Ising model on the two-sublattice bcc lattice, with J₁, J₂, J₂′ and J₃′

The infinite two-sublattice bcc lattice consists of the integer points (x, y, z) with all three coordinates even (type A) or all odd (type B), with metric R² = x² + y² + z². Each site has a spin σ = ±1, and H = Σ J σᵢσⱼ, counting each pair once, with couplings labelled by symmetry class.

class | R² | example | pairs per site
1 | 3 | (0,0,0) to (1,1,1), A–B | 4
2 | 4 | (0,0,0) to (2,0,0), A–A | 3/2
2′ | 4 | (−1,1,1) to (1,1,1), B–B | 3/2
3′ | 8 | (−1,−1,1) to (1,1,1), B–B | 3

Bound the ground-state energy per site, E₀, for (J₁, J₂, J₂′, J₃′) = (4, −1, 2, 2), (3, 2, 1, 2), (6, 5, −5, 4) and (12, 5, −12, 11).

With spatial averages C = ⟨σᵢσⱼ⟩, the energy per site is E = 4J₁C₁ + (3/2)J₂C₂ + (3/2)J₂′C₂′ + 3J₃′C₃′. An inequality that holds in every state of a small cluster can be averaged over all the cluster's symmetry images. That makes it a linear constraint on these moments in any configuration, periodic or not. Below, a, b, c, … are the values on a cluster's sites, in order, and brackets give the classes of their pairs. Each step adds a constraint that the last optimum violates, and minimizes E again. The steps were picked from a wider search, with the final certificate known.

For (4, −1, 2, 2), E = 16C₁ − (3/2)C₂ + 3C₂′ + 6C₃′. Term by term, E ≥ −53/2 at the moments (C₁, C₂, C₂′, C₃′) = (−1, 1, −1, −1).
On the triangle a (0,0,0), b (−1,−1,1), c (1,1,1) [ab, ac in class 1; bc in 3′], ⟨(a+b+c)²⟩ = 3 + 4C₁ + 2C₃′ ≥ 1, as the sum is odd, so L₁ = 1 + 2C₁ + C₃′ ≥ 0. It was −2 at the last optimum; now linear programming gives E ≥ −29/2 at (−1, 1, −1, 1).
On the triangle a (0,0,0), b (−1,1,1), c (1,1,1) [ab, ac in 1; bc in 2′], (a+b+c)² ≥ 1 gives L₂ = 1 + 2C₁ + C₂′ ≥ 0. It was −2; now E ≥ −21/2 at (0, 1, −1, −1).
On (1,1,−1), (1,−1,1), (−1,1,1) [all pairs in class 3′], (a+b+c)² ≥ 1 gives L₃ = 1 + 3C₃′ ≥ 0. It was −2; now E ≥ −59/6 at (−1/3, 1, −1/3, −1/3).
On the centred tetrahedron a (−1,−1,−1), b (1,1,−1), c (0,0,0), d (1,−1,1), e (−1,1,1) [ac, bc, cd, ce in 1; ab, ad, ae, bd, be, de in 3′], ⟨(a+b+c+d+e)²⟩ = 5 + 8C₁ + 12C₃′ ≥ 1, so L₄ = 1 + 2C₁ + 3C₃′ ≥ 0. It was −2/3; now E ≥ −19/2 at (−1/2, 1, 0, 0).
The certificate is E + 19/2 = (9/2)L₁ + 3L₂ + (1/2)L₄ + (3/2)(1 − C₂), in which no term is negative. From above, a search of periodic cells suggests σ = −1 only at (1,1,1), (1,3,1), (1,1,3), with periods (2,2,2), (2,−2,2), (−2,2,2) (8-site cell). Per cell 24 of 32, 0 of 12, 6 of 12 and 12 of 24 pairs are antiparallel, which matches the optimum, so E₀ = −19/2.
Relative to the ordering energy (a uniformly random configuration’s energy minus this one’s), 19/2, the gap went 179%, 53%, 11%, 3.5%, 0, and dropping one constraint reopens it to 32% (L₁), 53% (L₂) or 3.5% (L₄). For general couplings the multipliers are (12J₁ − 9J₂′ − 6J₃′)/4 on L₁, 3J₂′/2 on L₂, (3J₂′ + 6J₃′ − 4J₁)/4 on L₄ and −3J₂/2 on (1 − C₂). Varying J₃′ alone, the proof holds for 5/3 ≤ J₃′ ≤ 5. Below 5/3 the structure is beaten by σ = −1 on type A and σ = +1 on type B, with moments (−1, 1, 1, 1).

For (3, 2, 1, 2), E = 12C₁ + 3C₂ + (3/2)C₂′ + 6C₃′. With L₁ to L₄, E ≥ −9 at (−1/2, −1, 0, 0).
On (0,0,0), (2,0,0), (1,1,1) [ac, bc in 1; ab in 2], (a+b+c)² ≥ 1 gives L₅ = 1 + 2C₁ + C₂ ≥ 0. It was −1; now E ≥ −13/2 at (0, −1, −1, −1/3).
On a (1,1,−1), b (0,0,0), c (2,0,0), d (1,−1,1), e (1,1,1) [ab, ac, bd, be, cd, ce in 1; bc in 2; ae, de in 2′; ad in 3′], ⟨(a+b+c+d+e)²⟩ = 5 + 12C₁ + 2C₂ + 4C₂′ + 2C₃′ ≥ 1, so L₆ = 2 + 6C₁ + C₂ + 2C₂′ + C₃′ ≥ 0. It was −4/3; now E ≥ −11/2 at (0, −1, −1/3, −1/3).
The certificate is E + 11/2 = (7/4)L₄ + 2L₅ + (3/4)L₆ + (1/4)(1 + C₂). Take σ = −1 only at (0,0,0), (1,1,1), (1,3,1), (0,2,2), with periods (2,0,2), (2,0,−2), (0,4,0) (8-site cell). Per cell 16 of 32, 12 of 12, 8 of 12 and 16 of 24 pairs are antiparallel, which matches the optimum, so E₀ = −11/2.
Relative to the ordering energy, 11/2, the gap went 64%, 18%, 0, and dropping one constraint reopens it to 18% (L₄), 36% (L₅) or 18% (L₆). The simpler choice of σ = −1 on type A and σ = +1 on type B has moments (−1, 1, 1, 1), so the certificate's nonzero terms are L₄ = 2 and 1 + C₂ = 2, and it lies (7/4)·2 + (1/4)·2 = 4 above the lower bound.

For (6, 5, −5, 4), E = 24C₁ + (15/2)C₂ − (15/2)C₂′ + 12C₃′. With L₁ to L₆, E ≥ −39/2 at (−1/2, 0, 1, 0).
On (1,−1,1), (−1,1,1), (1,1,1) [ac, bc in 2′; ab in 3′], (a+b−c)² ≥ 1 gives L₇ = 1 − 2C₂′ + C₃′ ≥ 0. It was −1; now E ≥ −63/4 at (−1/2, 0, 1/2, 0).
On a (1,1,−1), b (0,0,0), c (2,0,0), d (0,2,0), e (2,2,0), f (1,−1,1), g (−1,1,1), k (1,1,1), add these lines, whose means follow the arrows:
  3(bf + bg) + 2ab + ac + ad + cf + dg + ek − bk → 12C₁
  2(bc + bd) → 4C₂
  −(fk + gk) → −2C₂′
  2fg + af + ag → 4C₃′
  cd − be → 0, in a further class 3, with R² = 8
  cg + df − (ef + eg) → 0, in a further class 4, with R² = 11
Over 2⁸ states the least sum is −6, so L₈ = 3 + 6C₁ + 2C₂ − C₂′ + 2C₃′ ≥ 0. It was −1/2; now E ≥ −14 at (0, −1, 1/3, −1/3).
The certificate is E + 14 = L₄ + (1/2)L₅ + 2L₇ + (7/2)L₈. Take σ = −1 only at (0,0,0), (1,1,1), (0,2,2), (1,1,3), with periods (2,0,2), (2,0,−2), (0,4,0) (8-site cell). Per cell 16 of 32, 12 of 12, 4 of 12 and 16 of 24 pairs are antiparallel, which matches the optimum, so E₀ = −14.
Relative to the ordering energy, 14, the gap went 39%, 13%, 0, and dropping one constraint reopens it to 3.6% (L₄), 18% (L₇) or 13% (L₈). Dropping just L₅ costs nothing. As C₂′ = 1/3 + (1/3)L₄ + (2/3)L₅ − (1/3)L₇ − (1/3)L₈, any configuration within ε of E₀ has 1/3 − (1/6)ε ≤ C₂′ ≤ 1/3 + (4/3)ε.

For (12, 5, −12, 11), E = 48C₁ + (15/2)C₂ − 18C₂′ + 33C₃′. With L₁ to L₈, E ≥ −249/8 at (−1/2, 1/4, 1/2, 0).
On a (−1,−1,−1), b (1,−1,−1), c (1,1,−1), d (0,0,0), e (2,0,0), f (1,−1,1), g (−1,1,1), k (1,1,1), add:
  3(cd + df) + 2(ad + dg) + be + ce + ef + ek → 14C₁
  2de → 2C₂
  −(bc + bf + ck + fk) − 2(ab + gk) → −8C₂′
  2(ac + af + cf + cg + fg) + bk → 11C₃′
Over 2⁸ states the least sum is −9, so L₉ = 9 + 14C₁ + 2C₂ − 8C₂′ + 11C₃′ ≥ 0. It was −3/2; now E ≥ −721/26 at (−11/26, −1/39, 4/13, −2/39).
On a (1,1,−1), b (0,0,0), c (2,0,0), d (1,−1,1), e (−1,1,1) [ab, ac, bd, be, cd in 1; bc in 2; ad, ae, de in 3′; ce in 4], ⟨(a+b+c+d+e)²⟩ = 5 + 10C₁ + 2C₂ + 6C₃′ + 2C₄ ≥ 1, so 2 + 5C₁ + C₂ + 3C₃′ + C₄ ≥ 0. On a (0,0,0), b (1,1,1), c (3,1,1), d (1,3,1), e (0,0,2) [ab, be in 1; ae in 2; bc, bd in 2′; cd in 3′; ac, ad, ce, de in 4], ⟨(a+b−c−d+e)²⟩ = 5 + 4C₁ + 2C₂ − 4C₂′ + 2C₃′ − 8C₄ ≥ 1, so 2 + 2C₁ + C₂ − 2C₂′ + C₃′ − 4C₄ ≥ 0. Adding these two with weights 4 and 1 cancels C₄ and leaves L₁₀ = 10 + 22C₁ + 5C₂ − 2C₂′ + 13C₃′ ≥ 0. It was −28/39; now E ≥ −55/2 at (−1/2, 1/3, 1/3, 0).
The certificate is E + 55/2 = (5/14)L₄ + (29/28)L₆ + (17/7)L₉ + (9/28)L₁₀. Take σ = −1 only where 3y + z ≡ 0, 2 mod 8 (8-site cell). Per cell 24 of 32, 4 of 12, 4 of 12 and 12 of 24 pairs are antiparallel, which matches the optimum, so E₀ = −55/2.
Relative to the ordering energy, 55/2, the gap went 13%, 0.84%, 0, and dropping one constraint reopens it to 0.43% (L₆), 10% (L₉) or 0.84% (L₁₀). Dropping just L₄ costs nothing. As C₂′ = 1/3 + (11/42)L₄ + (5/84)L₆ − (5/42)L₉ + (1/28)L₁₀, any configuration within ε of E₀ has 1/3 − (5/102)ε ≤ C₂′ ≤ 1/3 + (11/15)ε.

The searches whose results were kept took 0.3 s, with candidate clusters and inequalities already listed.